# Decoupling the two spins with squares of Cholesky vectors: two C–N σ bonds of diaziridine

Diaziridine (CH₄N₂, SMILES C1NN1, with its heavy atoms numbered from the left). Bond lengths in Å: C–N2, C–N3 1.43. We keep 4 electrons in 4 localized RHF/6-31G orbitals, and freeze the other 20. Filled in the mean field: 1 = σ(C–N2), 2 = σ(C–N3). Empty: 3 = σ*(C–N2), 4 = σ*(C–N3). The exchange integrals (pq|pq) listed below are rounded up, to keep the repulsion positive.

H = Σ h_pq E_pq + ½ Σ (pq|rs) (E_pq E_rs − δ_qr E_ps), where E_pq = a†_p↑ a_q↑ + a†_p↓ a_q↓. It is defined by these rounded integrals, in units of 5 millihartree, with h_pq = h_qp and (pq|rs) = (qp|rs) = (rs|pq). Any others are zero.
h11 = −461, h22 = −461, h33 = −286, h44 = −286, h12 = −46, h13 = −13, h14 = −14, h23 = −14, h24 = −13, h34 = 2
(11|11) = 140, (11|22) = 82, (11|33) = 129, (11|44) = 86, (22|22) = 140, (22|33) = 86, (22|44) = 129, (33|33) = 128, (33|44) = 91, (44|44) = 128
(12|12) = 3, (13|13) = 35, (14|14) = 3, (23|23) = 3, (24|24) = 35, (34|34) = 5
(11|12) = 5, (11|13) = −9, (11|14) = 6, (11|23) = 3, (11|24) = 12, (11|34) = 5, (22|12) = 5, (22|13) = 12, (22|14) = 3, (22|23) = 6, (22|24) = −9, (22|34) = 5, (33|12) = 4, (33|13) = −4, (33|14) = 5, (33|23) = 3, (33|24) = 15, (33|34) = 4, (44|12) = 4, (44|13) = 15, (44|14) = 3, (44|23) = 5, (44|24) = −4, (44|34) = 4
(12|13) = −1, (12|14) = 2, (12|23) = 2, (12|24) = −1, (12|34) = 3, (13|14) = −1, (13|24) = 10, (13|34) = 1, (14|23) = 2, (14|34) = 3, (23|24) = −1, (23|34) = 3, (24|34) = 1

Proved bounds are rounded outwards, and the gaps between them come from the printed numbers. Means, estimates and other approximate numbers below are rounded one at a time, so a list of them can miss its exact total in the last digit, and one that shows as zero may just be small. The bounds and gains that are used to compare choices come from unrounded coefficients, so a proof with rounded ones can differ from them. Choices that are combined are tuned again together, so their gains do not simply add.

The aim is to bound the lowest energy E of 4 electrons from below. Every level has a state with two electrons of each spin. One spin then has 6 states, against 36 for both together. So the plan is to pay for the repulsion between opposite spins with squares, and to solve what is left for each spin exactly.

## A trial state

H is small enough to diagonalize numerically, so we use the ground state and its energy to choose a short trial state, allowing up to seven configurations and 26 determinants in all. For an upper bound, mix these configurations, where |↑↓20⟩ means a†_1↑ a†_2↓ a†_3↑ a†_3↓ acting on the vacuum, and so on:
φ1 = |2200⟩
φ2 = |2002⟩ + |0220⟩
φ3 = |↑↑↓↓⟩ + |↑↓↑↓⟩ − 2|↑↓↓↑⟩ − 2|↓↑↑↓⟩ + |↓↑↓↑⟩ + |↓↓↑↑⟩
φ4 = |↑↓20⟩ − |↓↑20⟩ + |↑↓02⟩ − |↓↑02⟩
φ5 = |20↑↓⟩ − |20↓↑⟩ + |02↑↓⟩ − |02↓↑⟩
φ6 = |0022⟩
The determinant |2200⟩ has the energy −2·461 − 2·461 + 140 + 140 + 4·82 − 2·3 = −1242. By the Slater–Condon rules, the lower triangle of ⟨φi|H + 1242|φj⟩ is
φ1: 0
φ2: 70, 708
φ3: −60, −84, 4608
φ4: 0, −132, 204, 1432
φ5: −4, 68, −396, 0, 1516
φ6: 0, 70, −60, 0, 4, 708
Take ψ = 100 φ1 − 10 φ2 + φ3 − φ4 + φ5 + φ6. Then ⟨ψ|H + 1242|ψ⟩ = −78768 and ⟨ψ|ψ⟩ = 10221, so E ≤ −1242 − 78768/10221 ≤ −1249.70.

## The repulsion between the spins

For one spin, let δn1 be the occupation of orbital 1 less its value in φ1, let T12 = a†_1 a_2 + a†_2 a_1, and so on, and let X_pq be δn_p for p = q and T_pq for p < q. Then
H = −444 + H↑ + H↓ + C, with C = Σ (pq|rs) X_pq↑ X_rs↓.
Here H↑ has all the terms that act only on up electrons, along with the mean field of the down electrons in φ1, and likewise H↓. Eliminate δn4, since the δn add up to zero, and factorize C by Cholesky's method, each time taking the largest remaining diagonal element among the T that excite φ1. With the vectors rounded, and their weights lowered to keep the rest positive,
C = 34.8 L1↑ L1↓ + 31.8 L2↑ L2↓ + 2.9 L3↑ L3↓ + 1.6 L4↑ L4↓ + C′
L1 = T13 − 0.69 δn1 − 0.09 δn2 − 0.54 δn3 − 0.03 T12 − 0.03 T14 + 0.29 T24 + 0.03 T34
L2 = T24 + 0.72 δn1 − 0.13 δn2 + 0.76 δn3 − 0.02 T12 + 0.01 T14 − 0.03 T23 + 0.02 T34
L3 = T23 − 0.44 δn1 + 0.29 δn2 − 0.43 δn3 + 0.67 T12 + 0.68 T14 − 0.02 T24 + 1.02 T34
L4 = T14 + 1.8 δn1 − 0.38 δn2 + 1.26 δn3 + 0.4 T12 + 0.03 T13 + 0.02 T23 + 0.01 T24 + 0.62 T34
Exact elimination shows that the matrix of C′ is positive too, so C′ is a sum of more such terms.

## The plain squares

The square (L↑ + L↓)² shows that L↑ L↓ ≥ −½ L↑² − ½ L↓². Using this for every term cancels the repulsion within each spin too, and leaves each spin the one-electron operator
F = −437 − 107.5 δn1 − 107.5 δn2 + 58.5 δn3 + 58.5 δn4 − 31 T12 − 3 T13 − 0.5 T14 − 0.5 T23 − 3 T24 + 19 T34
Its lowest eigenvalue, rounded down and checked in exact arithmetic, gives Onsager's bound, E ≥ −444 − 2·437.12 = −1318.24, which is about 68.54 below the upper bound. In φ1, each T_ia from a filled to an empty orbital has ⟨T_ia²⟩ = 1, so these squares have the mean Σ (ia|ia) = 35 + 3 + 3 + 35 = 76.

## Squares that nearly vanish

Let A be the anti-Hermitian partner of L, with a†_i a_a − a†_a a_i in place of each such T_ia, and no other terms. Then L + A annihilates φ1. For any w > 0 and any y,
w |L↑ + y A↑ + L↓/4w|² = ½ L↑ L↓ + w |L↑ + y A↑|² + L↓²/16w,
where |B|² = B†B, and the same square with the spins exchanged pays for the other half. The plain square has w = ¼ and y = 0. With y near 1, a larger w lowers φ1 less, but lowers the state that L excites more. Suppose that L has the weight K, and that the state excited by its first T lies Δ above φ1 in F. If nothing else mattered, the best values would be w = √(Δ² + K²)/4K and y = Δ/√(Δ² + K²), and would raise the bound by K + Δ − √(Δ² + K²).

That estimate takes each vector alone, and ignores all other states and terms. The last column is what each really adds to those above it, with every w and y tuned (computed, not proved).

| vector | K | Δ | estimated w | estimated gain | computed gain |
| --- | --- | --- | --- | --- | --- |
| L1 | 34.8 | 166 | 1.2 | 31.19 | 32.16 |
| L2 | 31.8 | 166 | 1.3 | 28.78 | 25.99 |
| L3 | 2.9 | 166 | 14.3 | 2.87 | 4.24 |
| L4 | 1.6 | 166 | 25.9 | 1.59 | 1.44 |

Treat L1, L2, L3 and L4, and keep the plain squares for the rest. Each spin is then left with the matrix F − Σ K (w |L + y A|² + L²/16w − ½ L²). Rounding can spoil the best w and y, so for a proof we tune them three times, with different safety margins, and keep the best rounded set.
Tuning gives (w, y) = (0.83, 0.91) for L1, (w, y) = (0.87, 0.96) for L2, (w, y) = (1.11, 1.04) for L3 and (w, y) = (0.98, 0.95) for L4. With one spin's occupations written in a row, the diagonal elements of its matrix are then about
1100: −405.1, 1010: −302.6, 0110: −350.8, 1001: −360.8, 0101: −301.2, 0011: −320.4
Its lowest eigenvector has a weight of about 1.00 on the mean field, and its lowest eigenvalue is at least −405.24. So E ≥ −444 − 2·405.24 = −1254.48.

The lower bound is at most 4.78 below the upper bound. Evaluating each nonnegative part in ψ shows where that slack lies.

| part | slack |
| --- | --- |
| the squares for L1 | 0.82 |
| the squares for L2 | 0.67 |
| the squares for L3 | 0.56 |
| the squares for L4 | 0.26 |
| the plain squares for the rest of C | 0.91 |
| each spin's matrix, above its lowest eigenvalue | 1.55 |
| rounding of the total and of the rows above | 0.01 |

We also tried measuring each X in the squares from a new centre, found by a numerical search. A proof with the new centres doesn't raise the bound, so keep the simpler one.

## Result

So −1254.48 ≤ E ≤ −1249.70 is proved for this Hamiltonian. The window is 4.78 wide (about 24 millihartree), against the 7.7 by which the upper bound lies below the mean-field determinant. Diagonalizing in floating point gives E ≈ −1249.82, which isn't part of the proof.

# The same method for one C–H σ bond and one C–N π bond of protonated hydrogen cyanide

Protonated hydrogen cyanide (CH₂N⁺, SMILES C#[NH+]). Bond lengths in Å: C–N 1.13; C–H3 1.08. We keep 4 electrons in 4 localized RHF/cc-pVDZ orbitals, and freeze the other 10. Filled in the mean field: 1 = σ(C–H3), 2 = π(C–N). Empty: 3 = π*(C–N), 4 = σ*(C–H3). The exchange integrals (pq|pq) listed below are rounded up, to keep the repulsion positive.

H = Σ h_pq E_pq + ½ Σ (pq|rs) (E_pq E_rs − δ_qr E_ps), where E_pq = a†_p↑ a_q↑ + a†_p↓ a_q↓. It is defined by these rounded integrals, in millihartree, with h_pq = h_qp and (pq|rs) = (qp|rs) = (rs|pq). Any others are zero.
h11 = −2543, h22 = −2135, h33 = −1841, h44 = −1513, h14 = −180, h23 = −145
(11|11) = 724, (11|22) = 369, (11|33) = 463, (11|44) = 659, (22|22) = 565, (22|33) = 529, (22|44) = 336, (33|33) = 554, (33|44) = 417, (44|44) = 682
(12|12) = 15, (13|13) = 46, (14|14) = 151, (23|23) = 149, (24|24) = 8, (34|34) = 24
(11|14) = 36, (11|23) = 115, (22|14) = 77, (22|23) = −63, (33|14) = 100, (33|23) = 7, (44|14) = −30, (44|23) = 103
(12|13) = 23, (12|24) = 9, (12|34) = 16, (13|24) = 16, (13|34) = 29, (14|23) = 34, (24|34) = 13

The aim is to bound the lowest energy E of 4 electrons from below. Every level has a state with two electrons of each spin. One spin then has 6 states, against 36 for both together.

## A trial state

H is small enough to diagonalize numerically, so we use the ground state and its energy to choose a short trial state, allowing up to seven configurations and 26 determinants in all. For an upper bound, mix these configurations, where |2↑↓0⟩ means a†_1↑ a†_1↓ a†_2↑ a†_3↓ acting on the vacuum, and so on:
φ1 = |2200⟩
φ2 = |2020⟩
φ3 = |0202⟩
φ4 = |↑↓↑↓⟩ − |↑↓↓↑⟩ − |↓↑↑↓⟩ + |↓↑↓↑⟩
φ5 = |0220⟩
φ6 = |0022⟩
φ7 = |2↑↓0⟩ − |2↓↑0⟩
The determinant |2200⟩ has the energy −2·2543 − 2·2135 + 724 + 565 + 4·369 − 2·15 = −6621. By the Slater–Condon rules, the lower triangle of ⟨φi|H + 6621|φj⟩ is
φ1: 0
φ2: 149, 891
φ3: 151, 0, 1900
φ4: −100, −4, −4, 4896
φ5: 46, 15, 24, 32, 1606
φ6: 0, 151, 149, −100, 8, 2769
φ7: −2, 138, 0, −88, −46, 0, 1128
Take ψ = 100 φ1 − 16 φ2 − 8 φ3 + 2 φ4 − 3 φ5 + φ6 + 2 φ7. Then ⟨ψ|H + 6621|ψ⟩ = −409841 and ⟨ψ|ψ⟩ = 10354, so E ≤ −6621 − 409841/10354 ≤ −6660.5.

## The repulsion between the spins

For one spin, let δn1 be the occupation of orbital 1 less its value in φ1, let T12 = a†_1 a_2 + a†_2 a_1, and so on, and let X_pq be δn_p for p = q and T_pq for p < q. Then
H = −2027 + H↑ + H↓ + C, with C = Σ (pq|rs) X_pq↑ X_rs↓.
Eliminate δn4, since the δn add up to zero, and factorize C by Cholesky's method, each time taking the largest remaining diagonal element among the T that excite φ1. With the vectors rounded, and their weights lowered to keep the rest positive,
C = 150 L1↑ L1↓ + 140 L2↑ L2↓ + 45 L3↑ L3↓ + 2 L4↑ L4↓ + C′
L1 = T14 + 0.44 δn1 + 0.71 δn2 + 0.86 δn3 + 0.23 T23
L2 = T23 − 0.02 δn1 − 1.35 δn2 − 0.89 δn3
L3 = T13 + 0.5 T12 + 0.35 T24 + 0.63 T34
L4 = T24 + 0.45 T12 + 0.1 T13 + 1.24 T34
Exact elimination shows that the matrix of C′ is positive too, so C′ is a sum of more such terms.

## The plain squares

The square (L↑ + L↓)² shows that L↑ L↓ ≥ −½ L↑² − ½ L↓². Using this for every term cancels the repulsion within each spin too, and leaves each spin the one-electron operator
F = −2474 − 825 δn1 − 635.5 δn2 − 243.5 δn3 + 44.5 δn4 + 24 T14 − 31 T23
Its lowest eigenvalue, rounded down and checked in exact arithmetic, gives Onsager's bound, E ≥ −2027 − 2·2477.1 = −6981.2, which is about 320.7 below the upper bound. In φ1, each T_ia from a filled to an empty orbital has ⟨T_ia²⟩ = 1, so these squares have the mean Σ (ia|ia) = 46 + 151 + 149 + 8 = 354.

## Squares that nearly vanish

The last column is what each really adds to those above it, with every w and y tuned (computed, not proved).

| vector | K | Δ | estimated w | estimated gain | computed gain |
| --- | --- | --- | --- | --- | --- |
| L1 | 150 | 869.5 | 1.5 | 137.2 | 138.8 |
| L2 | 140 | 392 | 0.7 | 115.8 | 108.8 |
| L3 | 45 | 581.5 | 3.2 | 43.3 | 37.1 |
| L4 | 2 | 680 | 85.0 | 2.0 | 3.2 |

Treat L1, L2, L3 and L4, and keep the plain squares for the rest.
Tuning gives (w, y) = (1.03, 0.92) for L1, (w, y) = (0.49, 0.96) for L2, (w, y) = (1.05, 1) for L3 and (w, y) = (10.9, 1.34) for L4. With one spin's occupations written in a row, the diagonal elements of its matrix are then about
1100: −2333, 1010: −2315, 0110: −2144, 1001: −2042, 0101: −2124, 0011: −2275
Its lowest eigenvector has a weight of about 1.00 on the mean field, and its lowest eigenvalue is at least −2333.2. So E ≥ −2027 − 2·2333.2 = −6693.4.

The lower bound is at most 32.9 below the upper bound.

| part | slack |
| --- | --- |
| the squares for L1 | 5.0 |
| the squares for L2 | 7.7 |
| the squares for L3 | 4.1 |
| the squares for L4 | 6.6 |
| the plain squares for the rest of C | 5.8 |
| each spin's matrix, above its lowest eigenvalue | 3.6 |
| rounding of the total and of the rows above | 0.1 |

## Recentring

Each spin can now move away from the mean field without paying for the repulsion between the two spins' displacements. To make it pay, measure each X from a new centre x. Then
C = Σ (pq|rs) [(X↑ − x)_pq (X↓ − x)_rs + x_pq (X↑ + X↓ − x)_rs].
Treat the first term as before, with the same A, and give each spin its own linear term and half of the constant. The best centres are the means of the X in the lowest state, or mixture of states, that results.

In the present eigenvector, the largest means are about −0.03 for T14 and 0.12 for T23. A numerical search leads to the centres −0.01 for δn1, −0.05 for δn2, 0.05 for δn3, 0.01 for δn4, −0.02 for T14 and 0.02 for T23.
Tuning gives (w, y) = (1.01, 0.94) for L1, (w, y) = (0.57, 0.89) for L2, (w, y) = (1.39, 1.05) for L3 and (w, y) = (0.97, 0.98) for L4. With one spin's occupations written in a row, the diagonal elements of its matrix are then about
1100: −2328, 1010: −2302, 0110: −2211, 1001: −1901, 0101: −2094, 0011: −2254
Its lowest eigenvector has a weight of about 0.99 on the mean field, and its lowest eigenvalue is at least −2328.7. So E ≥ −2027 − 2·2328.7 = −6684.4.

The lower bound is at most 23.9 below the upper bound.

| part | slack |
| --- | --- |
| the squares for L1 | 4.6 |
| the squares for L2 | 5.1 |
| the squares for L3 | 3.8 |
| the squares for L4 | 0.5 |
| the plain squares for the rest of C | 5.8 |
| each spin's matrix, above its lowest eigenvalue | 4.1 |

## Result

So −6684.4 ≤ E ≤ −6660.5 is proved for this Hamiltonian. The window is 23.9 millihartree wide, against the 39.5 by which the upper bound lies below the mean-field determinant. Diagonalizing in floating point gives E ≈ −6660.9, which isn't part of the proof.

# The same method for one C–H σ bond and one C–N π bond of protonated hydrogen cyanide with its C–H3 bond stretched to 1.40 Å

Protonated hydrogen cyanide (CH₂N⁺, SMILES C#[NH+]), with its C–H3 bond stretched from 1.07 to 1.40 Å. Bond lengths in Å: C–N 1.13. We keep 4 electrons in 4 localized RHF/cc-pVDZ orbitals, and freeze the other 10. Filled in the mean field: 1 = σ(C–H3), 2 = π(C–N). Empty: 3 = π*(C–N), 4 = σ*(C–H3). The exchange integrals (pq|pq) listed below are rounded up, to keep the repulsion positive.

H = Σ h_pq E_pq + ½ Σ (pq|rs) (E_pq E_rs − δ_qr E_ps), where E_pq = a†_p↑ a_q↑ + a†_p↓ a_q↓. It is defined by these rounded integrals, in units of 5 millihartree, with h_pq = h_qp and (pq|rs) = (qp|rs) = (rs|pq). Any others are zero.
h11 = −460, h22 = −417, h33 = −356, h44 = −319, h14 = −42, h23 = −25
(11|11) = 127, (11|22) = 71, (11|33) = 88, (11|44) = 115, (22|22) = 113, (22|33) = 105, (22|44) = 60, (33|33) = 111, (33|44) = 74, (44|44) = 127
(12|12) = 3, (13|13) = 10, (14|14) = 30, (23|23) = 30, (24|24) = 2, (34|34) = 5
(11|14) = 11, (11|23) = 21, (22|14) = 17, (22|23) = −13, (33|14) = 22, (33|23) = 2, (44|14) = −10, (44|23) = 17
(12|13) = 5, (12|24) = 2, (12|34) = 3, (13|24) = 3, (13|34) = 6, (14|23) = 7, (24|34) = 2

The aim is to bound the lowest energy E of 4 electrons from below. Every level has a state with two electrons of each spin. One spin then has 6 states, against 36 for both together.

## A trial state

H is small enough to diagonalize numerically, so we use the ground state and its energy to choose a short trial state, allowing up to seven configurations and 26 determinants in all. For an upper bound, mix these configurations, where |2↑↓0⟩ means a†_1↑ a†_1↓ a†_2↑ a†_3↓ acting on the vacuum, and so on:
φ1 = |2200⟩
φ2 = |2020⟩
φ3 = |0202⟩
φ4 = |↑↓↑↓⟩ − |↑↓↓↑⟩ − |↓↑↑↓⟩ + |↓↑↓↑⟩
φ5 = |0220⟩
φ6 = |0022⟩
φ7 = |2↑↓0⟩ − |2↓↑0⟩
The determinant |2200⟩ has the energy −2·460 − 2·417 + 127 + 113 + 4·71 − 2·3 = −1236. By the Slater–Condon rules, the lower triangle of ⟨φi|H + 1236|φj⟩ is
φ1: 0
φ2: 30, 174
φ3: 30, 0, 240
φ4: −20, −2, −2, 676
φ5: 10, 3, 5, 6, 274
φ6: 0, 30, 30, −20, 2, 410
φ7: −2, 28, 0, −20, −10, 0, 220
Take ψ = 100 φ1 − 17 φ2 − 12 φ3 + 3 φ4 − 3 φ5 + 2 φ6 + 3 φ7. Then ⟨ψ|H + 1236|ψ⟩ = −102058 and ⟨ψ|ψ⟩ = 10500, so E ≤ −1236 − 102058/10500 ≤ −1245.71.

## The repulsion between the spins

For one spin, let δn1 be the occupation of orbital 1 less its value in φ1, let T12 = a†_1 a_2 + a†_2 a_1, and so on, and let X_pq be δn_p for p = q and T_pq for p < q. Then
H = −382 + H↑ + H↓ + C, with C = Σ (pq|rs) X_pq↑ X_rs↓.
Eliminate δn4, since the δn add up to zero, and factorize C by Cholesky's method, each time taking the largest remaining diagonal element among the T that excite φ1. With the vectors rounded, and their weights lowered to keep the rest positive,
C = 29.8 L1↑ L1↓ + 28.1 L2↑ L2↓ + 9.9 L3↑ L3↓ + 1.1 L4↑ L4↓ + C′
L1 = T14 + 0.7 δn1 + 0.9 δn2 + 1.07 δn3 + 0.23 T23
L2 = T23 − 0.03 δn1 − 1.27 δn2 − 0.79 δn3 + 0.01 T14
L3 = T13 + 0.5 T12 + 0.3 T24 + 0.6 T34
L4 = T24 + 0.46 T12 + 0.03 T13 + 0.2 T34
Exact elimination shows that the matrix of C′ is positive too, so C′ is a sum of more such terms.

## The plain squares

The square (L↑ + L↓)² shows that L↑ L↓ ≥ −½ L↑² − ½ L↓². Using this for every term cancels the repulsion within each spin too, and leaves each spin the one-electron operator
F = −463 − 149 δn1 − 123 δn2 − 48 δn3 − 51 δn4 + 9.5 T14 − 7 T23
Its lowest eigenvalue, rounded down and checked in exact arithmetic, gives Onsager's bound, E ≥ −382 − 2·464.57 = −1311.14, which is about 65.43 below the upper bound. In φ1, each T_ia from a filled to an empty orbital has ⟨T_ia²⟩ = 1, so these squares have the mean Σ (ia|ia) = 10 + 30 + 30 + 2 = 72.

## Squares that nearly vanish

The last column is what each really adds to those above it, with every w and y tuned (computed, not proved).

| vector | K | Δ | estimated w | estimated gain | computed gain |
| --- | --- | --- | --- | --- | --- |
| L1 | 29.8 | 98 | 0.9 | 25.37 | 27.55 |
| L2 | 28.1 | 75 | 0.7 | 23.01 | 21.22 |
| L3 | 9.9 | 101 | 2.6 | 9.42 | 6.33 |
| L4 | 1.1 | 72 | 16.4 | 1.09 | 0.94 |

Treat L1, L2, L3 and L4, and keep the plain squares for the rest.
Tuning gives (w, y) = (0.7, 0.89) for L1, (w, y) = (0.53, 0.96) for L2, (w, y) = (0.49, 1.01) for L3 and (w, y) = (0.98, 1.07) for L4. With one spin's occupations written in a row, the diagonal elements of its matrix are then about
1100: −435.2, 1010: −427.9, 0110: −381.6, 1001: −407.4, 0101: −421.0, 0011: −427.0
Its lowest eigenvector has a weight of about 0.90 on the mean field, and its lowest eigenvalue is at least −436.55. So E ≥ −382 − 2·436.55 = −1255.1.

The lower bound is at most 9.39 below the upper bound.

| part | slack |
| --- | --- |
| the squares for L1 | 1.49 |
| the squares for L2 | 1.26 |
| the squares for L3 | 1.96 |
| the squares for L4 | 0.17 |
| the plain squares for the rest of C | 1.33 |
| each spin's matrix, above its lowest eigenvalue | 3.17 |
| rounding of the total and of the rows above | 0.01 |

## Recentring

Each spin can now move away from the mean field without paying for the repulsion between the two spins' displacements. To make it pay, measure each X from a new centre x.

In the present eigenvector, the largest means are about −0.09 for δn2, −0.26 for T14 and 0.48 for T23. A numerical search leads to the centres −0.03 for δn1, −0.05 for δn2, 0.05 for δn3, 0.03 for δn4, −0.05 for T14 and 0.04 for T23.
Tuning gives (w, y) = (0.69, 0.87) for L1, (w, y) = (0.59, 0.89) for L2, (w, y) = (0.78, 1.09) for L3 and (w, y) = (0.78, 0.98) for L4. With one spin's occupations written in a row, the diagonal elements of its matrix are then about
1100: −435.0, 1010: −429.4, 0110: −402.3, 1001: −400.3, 0101: −416.3, 0011: −434.5
Its lowest eigenvector has a weight of about 0.85 on the mean field, and its lowest eigenvalue is at least −435.06. So E ≥ −382 − 2·435.06 = −1252.12.

The lower bound is at most 6.41 below the upper bound.

| part | slack |
| --- | --- |
| the squares for L1 | 1.90 |
| the squares for L2 | 0.85 |
| the squares for L3 | 1.31 |
| the squares for L4 | 0.19 |
| the plain squares for the rest of C | 1.32 |
| each spin's matrix, above its lowest eigenvalue | 0.82 |
| rounding of the total and of the rows above | 0.02 |

## Result

So −1252.12 ≤ E ≤ −1245.71 is proved for this Hamiltonian. The window is 6.41 wide (about 32 millihartree), against the 9.71 by which the upper bound lies below the mean-field determinant. Diagonalizing in floating point gives E ≈ −1246.00, which isn't part of the proof.

# The same method for one C–H σ bond and one C–N π bond of protonated hydrogen cyanide with its C–H3 bond stretched to 1.90 Å

Protonated hydrogen cyanide (CH₂N⁺, SMILES C#[NH+]), with its C–H3 bond stretched from 1.07 to 1.90 Å. Bond lengths in Å: C–N 1.13. We keep 4 electrons in 4 localized RHF/cc-pVDZ orbitals, and freeze the other 10. Filled in the mean field: 1 = σ(C–H3), 2 = π(C–N). Empty: 3 = π*(C–N), 4 = σ*(C–H3). The exchange integrals (pq|pq) listed below are rounded up, to keep the repulsion positive.

H = Σ h_pq E_pq + ½ Σ (pq|rs) (E_pq E_rs − δ_qr E_ps), where E_pq = a†_p↑ a_q↑ + a†_p↓ a_q↓. It is defined by these rounded integrals, in millihartree, with h_pq = h_qp and (pq|rs) = (qp|rs) = (rs|pq). Any others are zero.
h11 = −2083, h22 = −2036, h33 = −1717, h44 = −1524, h14 = −246, h23 = −111
(11|11) = 564, (11|22) = 344, (11|33) = 432, (11|44) = 464, (22|22) = 566, (22|33) = 525, (22|44) = 250, (33|33) = 555, (33|44) = 306, (44|44) = 593
(12|12) = 16, (13|13) = 50, (14|14) = 132, (23|23) = 146, (24|24) = 5, (34|34) = 16
(11|14) = 83, (11|23) = 101, (22|14) = 86, (22|23) = −65, (33|14) = 116, (33|23) = 11, (44|14) = −76, (44|23) = 64
(12|13) = 26, (12|24) = 8, (12|34) = 15, (13|24) = 14, (13|34) = 27, (14|23) = 36, (24|34) = 8

The aim is to bound the lowest energy E of 4 electrons from below. Every level has a state with two electrons of each spin. One spin then has 6 states, against 36 for both together.

## A trial state

H is small enough to diagonalize numerically, so we use the ground state and its energy to choose a short trial state, allowing up to seven configurations and 26 determinants in all. For an upper bound, mix these configurations, where |↑20↓⟩ means a†_1↑ a†_2↑ a†_2↓ a†_4↓ acting on the vacuum, and so on:
φ1 = |2200⟩
φ2 = |2020⟩
φ3 = |0202⟩
φ4 = |↑↓↑↓⟩ − |↑↓↓↑⟩ − |↓↑↑↓⟩ + |↓↑↓↑⟩
φ5 = |↑20↓⟩ − |↓20↑⟩
φ6 = |0022⟩
φ7 = |0220⟩
The determinant |2200⟩ has the energy −2·2083 − 2·2036 + 564 + 566 + 4·344 − 2·16 = −5764. By the Slater–Condon rules, the lower triangle of ⟨φi|H + 5764|φj⟩ is
φ1: 0
φ2: 146, 911
φ3: 132, 0, 793
φ4: −100, −12, −12, 2362
φ5: 2, 0, −316, 110, 828
φ6: 0, 132, 146, −100, 0, 1622
φ7: 50, 16, 16, 32, 54, 5, 1187
Take ψ = 100 φ1 − 15 φ2 − 19 φ3 + 4 φ4 − 7 φ5 + 3 φ6 − 3 φ7. Then ⟨ψ|H + 5764|ψ⟩ = −570709 and ⟨ψ|ψ⟩ = 10766, so E ≤ −5764 − 570709/10766 ≤ −5817.0.

## The repulsion between the spins

For one spin, let δn1 be the occupation of orbital 1 less its value in φ1, let T12 = a†_1 a_2 + a†_2 a_1, and so on, and let X_pq be δn_p for p = q and T_pq for p < q. Then
H = −1818 + H↑ + H↓ + C, with C = Σ (pq|rs) X_pq↑ X_rs↓.
Eliminate δn4, since the δn add up to zero, and factorize C by Cholesky's method, each time taking the largest remaining diagonal element among the T that excite φ1. Stop when that element is 2 millihartree or less. With the vectors rounded, and their weights lowered to keep the rest positive,
C = 145 L1↑ L1↓ + 122 L2↑ L2↓ + 49 L3↑ L3↓ + C′
L1 = T23 + 0.25 δn1 − 0.88 δn2 − 0.36 δn3 + 0.25 T14
L2 = T14 + 1.22 δn1 + 1.58 δn2 + 1.67 δn3
L3 = T13 + 0.52 T12 + 0.28 T24 + 0.54 T34
Exact elimination shows that the matrix of C′ is positive too, so C′ is a sum of more such terms.

## The plain squares

The square (L↑ + L↓)² shows that L↑ L↓ ≥ −½ L↑² − ½ L↓². Using this for every term cancels the repulsion within each spin too, and leaves each spin the one-electron operator
F = −2139.5 − 648 δn1 − 582.5 δn2 − 186.5 δn3 − 469 δn4 + 71 T14 − 29 T23
Its lowest eigenvalue, rounded down and checked in exact arithmetic, gives Onsager's bound, E ≥ −1818 − 2·2166.4 = −6150.8, which is about 333.8 below the upper bound. In φ1, each T_ia from a filled to an empty orbital has ⟨T_ia²⟩ = 1, so these squares have the mean Σ (ia|ia) = 50 + 132 + 146 + 5 = 333.

## Squares that nearly vanish

The last column is what each really adds to those above it, with every w and y tuned (computed, not proved).

| vector | K | Δ | estimated w | estimated gain | computed gain |
| --- | --- | --- | --- | --- | --- |
| L1 | 145 | 396 | 0.7 | 119.3 | 119.0 |
| L2 | 122 | 179 | 0.4 | 84.4 | 77.9 |
| L3 | 49 | 461.5 | 2.4 | 46.4 | 13.2 |

Treat L1, L2 and L3, and keep the plain squares for the rest.
Tuning gives (w, y) = (0.54, 0.86) for L1, (w, y) = (0.29, 0.82) for L2 and (w, y) = (0.44, 0.79) for L3. With one spin's occupations written in a row, the diagonal elements of its matrix are then about
1100: −2030, 1010: −1930, 0110: −1739, 1001: −2035, 0101: −2007, 0011: −1934
Its lowest eigenvector has a weight of about 0.60 on the mean field, and its lowest eigenvalue is at least −2061.4. So E ≥ −1818 − 2·2061.4 = −5940.8.

The lower bound is at most 123.8 below the upper bound.

| part | slack |
| --- | --- |
| the squares for L1 | 8.4 |
| the squares for L2 | 36.0 |
| the squares for L3 | 11.6 |
| the plain squares for the rest of C | 8.2 |
| each spin's matrix, above its lowest eigenvalue | 59.5 |
| rounding of the total and of the rows above | 0.1 |

## Recentring

Each spin can now move away from the mean field without paying for the repulsion between the two spins' displacements. To make it pay, measure each X from a new centre x.

In the present eigenvector, the largest means are about −0.39 for δn1, 0.39 for δn4 and −0.95 for T14. A numerical search leads to the centres −0.1 for δn1, −0.04 for δn2, 0.04 for δn3, 0.1 for δn4, −0.04 for T14 and 0.05 for T23.
Tuning gives (w, y) = (0.57, 0.83) for L1, (w, y) = (0.43, 0.76) for L2 and (w, y) = (0.74, 1.09) for L3. With one spin's occupations written in a row, the diagonal elements of its matrix are then about
1100: −2024, 1010: −1935, 0110: −1863, 1001: −1988, 0101: −2012, 0011: −2024
Its lowest eigenvector has a weight of about 0.57 on the mean field, and its lowest eigenvalue is at least −2024.6. So E ≥ −1818 − 2·2024.6 = −5867.2.

The lower bound is at most 50.2 below the upper bound.

| part | slack |
| --- | --- |
| the squares for L1 | 9.7 |
| the squares for L2 | 20.5 |
| the squares for L3 | 6.7 |
| the plain squares for the rest of C | 8.3 |
| each spin's matrix, above its lowest eigenvalue | 5.0 |

## Result

So −5867.2 ≤ E ≤ −5817.0 is proved for this Hamiltonian. The window is 50.2 millihartree wide, against the 53 by which the upper bound lies below the mean-field determinant. Diagonalizing in floating point gives E ≈ −5819.3, which isn't part of the proof.